Sturmian bounds for H₉⁸⁺ as a piece of the square lattice

Nuclei 1–9, each of charge 1, are fixed in the xy plane at (0,0), (1,0), (2,0), (2,1), (3,1), (4,1), (4,2), (5,2) and (6,2), in units of 0.5. An electron in ℝ³, at distances r₁, …, r₉ from them, has H = −½Δ − 1/r₁ − … − 1/r₉ in atomic units. We enclose its ground energy E.

Bounds are rounded outwards (lower ones down, upper ones up), and the ratios Mv/v up for E's lower bound and down for its upper one. Gaps and percentages of −E come from the printed bounds.

The point group C₂h makes the sites within {1,9}, {2,8}, {3,7} and {4,6} equivalent. The table gives the distances Rᵢⱼ, the potential of the other charges Zⱼ, and ⟨H⟩ (rounded up) in each nucleus's own 1s orbital. Distances, overlaps and matrices are shown rounded, but used unrounded.
site | to 1,9 | to 2,8 | to 3,7 | to 4,6 | to 5 | Σ Zⱼ/Rᵢⱼ | 1s energy
1 | 3.16 | 0.5, 2.69 | 1, 2.24 | 1.12, 2.06 | 1.58 | 6.15 | −4.95
2 | 0.5, 2.69 | 2.24 | 0.5, 1.80 | 0.707, 1.58 | 1.12 | 8.31 | −5.68
3 | 1, 2.24 | 0.5, 1.80 | 1.41 | 0.5, 1.12 | 0.707 | 9.02 | −6.09
4 | 1.12, 2.06 | 0.707, 1.58 | 0.5, 1.12 | 1 | 0.5 | 9.32 | −6.25
5 | 1.58 (×2) | 1.12 (×2) | 0.707 (×2) | 0.5 (×2) | – | 9.88 | −6.45
Site 5 gives E ≤ −6.45, and merging all 9 units of charge gives E ≥ −40.5.

In the inner product of −½Δ + k²/2, k/rᵢ = Σₙ Pᵢₙ/n, where Pᵢₙ projects on the n² Sturmians of shell n about site i (hydrogen orbitals, all with exponent k). So H ≥ −k²/2 exactly when K = Σ ZᵢPᵢₙ/n is at most k (Birman–Schwinger). Past shell N, replacing 1/n by 1/(N+1) raises K and gives a lower bound on E, while replacing it by 0 gives an upper bound. As Σₙ Pᵢₙ = 1, either leaves a finite matrix.

For N = 1, K ≤ 4.5 + ½Σ ZᵢPᵢ₁, and that sum's nonzero eigenvalues are those of Mᵢⱼ = S(Rᵢⱼ)Zⱼ, with the overlap S(R) = (1+kR)e^(−kR). For a positive v, the top one lies between the least and greatest (Mv)ᵢ/vᵢ (Collatz–Wielandt). At k = 5.4, S(0.5) = 0.249, S(0.707) = 0.106, S(1) = 0.029, S(1.12) = 0.017, S(1.41) = 0.0042, S(1.58) = 0.0019, S(1.80) = 0.00064 and the rest are under 0.0005. Here are M, with its columns summed over equivalent sites, and a v:
M | 1,9 | 2,8 | 3,7 | 4,6 | 5 | v | Mv/v
1 | 1.000 | 0.249 | 0.029 | 0.017 | 0.002 | 1 | 1.297
2 | 0.249 | 1.000 | 0.249 | 0.108 | 0.017 | 1 | 1.623
3 | 0.029 | 0.249 | 1.004 | 0.265 | 0.106 | 1 | 1.654
4 | 0.017 | 0.108 | 0.265 | 1.029 | 0.249 | 1 | 1.668
5 | 0.004 | 0.034 | 0.212 | 0.497 | 1 | 1 | 1.747
So K ≤ 4.5 + 1.747/2 ≤ 5.4, and E ≥ −14.58.
For the upper bound, K ≥ Σ ZᵢPᵢ₁. At k = 2.9, S(0.5) = 0.575, S(0.707) = 0.392, S(1) = 0.215, S(1.12) = 0.166, S(1.41) = 0.084, S(1.58) = 0.057, S(1.80) = 0.033, S(2.06) = 0.018, S(2.24) = 0.011, S(2.69) = 0.0036 and S(3.16) = 0.0011. Here are M, with its columns summed over equivalent sites, and a v:
M | 1,9 | 2,8 | 3,7 | 4,6 | 5 | v | Mv/v
1 | 1.001 | 0.578 | 0.226 | 0.183 | 0.057 | 4 | 3.136
2 | 0.578 | 1.011 | 0.608 | 0.449 | 0.166 | 7 | 3.026
3 | 0.226 | 0.608 | 1.084 | 0.740 | 0.392 | 9 | 2.960
4 | 0.183 | 0.449 | 0.740 | 1.215 | 0.575 | 10 | 2.901
5 | 0.114 | 0.332 | 0.785 | 1.149 | 1 | 11 | 2.939
So K reaches 2.901 ≥ 2.9, and E ≤ −4.205.

More shells, with k tuned, give these bounds in interval arithmetic. Only functions invariant under C₂h are needed, as the ground state is positive.
N | functions | tail 9/(N+1) | lower | upper | gap/(−E) | time
1 | 5 | 9/2 | −14.2 | −4.2 | 112% | 30 ms
2 | 18 | 3 | −10.3 | −6.2 | 46% | 30 ms
3 | 46 | 9/4 | −9.39 | −7.59 | 20% | 30 ms
4 | 90 | 9/5 | −9.11 | −8.31 | 8.9% | 30 ms
6 | 252 | 9/7 | −9.00 | −8.84 | 1.8% | 90 ms
8 | 540 | 1 | −8.972 | −8.928 | 0.49% | 0.3 s
12 | 1638 | 9/13 | −8.9641 | −8.9555 | 0.096% | 3.7 s
From N = 8 to 12 the gap falls like N^−4.0. The upper bound passes site 5's −6.45 by N = 3. An uncertified Ritz calculation in 387 Gaussians gives −8.9610.

A cut only misprices the weight beyond it. Here, uncertified, are the N = 12 trial state's weights ⟨Pᵢₙ⟩ in percent, the Gaussians' ⟨1/rᵢ⟩ = −∂E/∂Zᵢ, and the same derivative of the N = 2 lower bound.
site | n=1 | 2 | 3 | 4 | 5 | 6 | n>6 | ⟨1/rᵢ⟩ | at N=2
1 | 1.4 | 7.1 | 18.2 | 25.4 | 21.7 | 12.8 | 13.4 | 0.694 | 1.22
2 | 8.9 | 21.0 | 27.6 | 21.1 | 11.7 | 5.0 | 4.7 | 1.03 | 1.50
3 | 23.2 | 33.8 | 24.3 | 11.7 | 4.1 | 1.4 | 1.5 | 1.43 | 1.83
4 | 32.9 | 37.6 | 18.8 | 7.2 | 2.0 | 0.7 | 0.8 | 1.64 | 1.99
5 | 49.2 | 35.5 | 13.1 | 0.9 | 0.9 | 0.1 | 0.3 | 1.95 | 2.23
So ⟨−½Δ⟩ ≈ −8.961 + 2×0.694 + 2×1.03 + 2×1.43 + 2×1.64 + 1.95 ≈ 2.6. Cutting only some sites from 8 shells to 2 drops the lower bound from −8.972 to −9.562 for {1,9} (6.6% of −E), −9.274 for {2,8} (3.4%), −9.099 for {3,7} (1.4%), −9.045 for {4,6} (0.82%) and −8.981 for {5} (0.10%).

Taking one nucleus away, with the others fixed, releases its repulsion less the rise in E:
removed | N | new E | repulsion lost | net energy released
1 | 8 | [−8.323, −8.296] | [6.1467, 6.1468] | [5.478, 5.515]
2 | 8 | [−8.092, −8.055] | [8.3144, 8.3145] | [7.405, 7.451]
3 | 8 | [−7.793, −7.749] | [9.0176, 9.0177] | [7.802, 7.856]
4 | 8 | [−7.602, −7.556] | [9.3205, 9.3206] | [7.912, 7.968]
5 | 10 | [−7.238, −7.218] | [9.8821, 9.8822] | [8.136, 8.165]
Losing nucleus 5 provably releases most among these.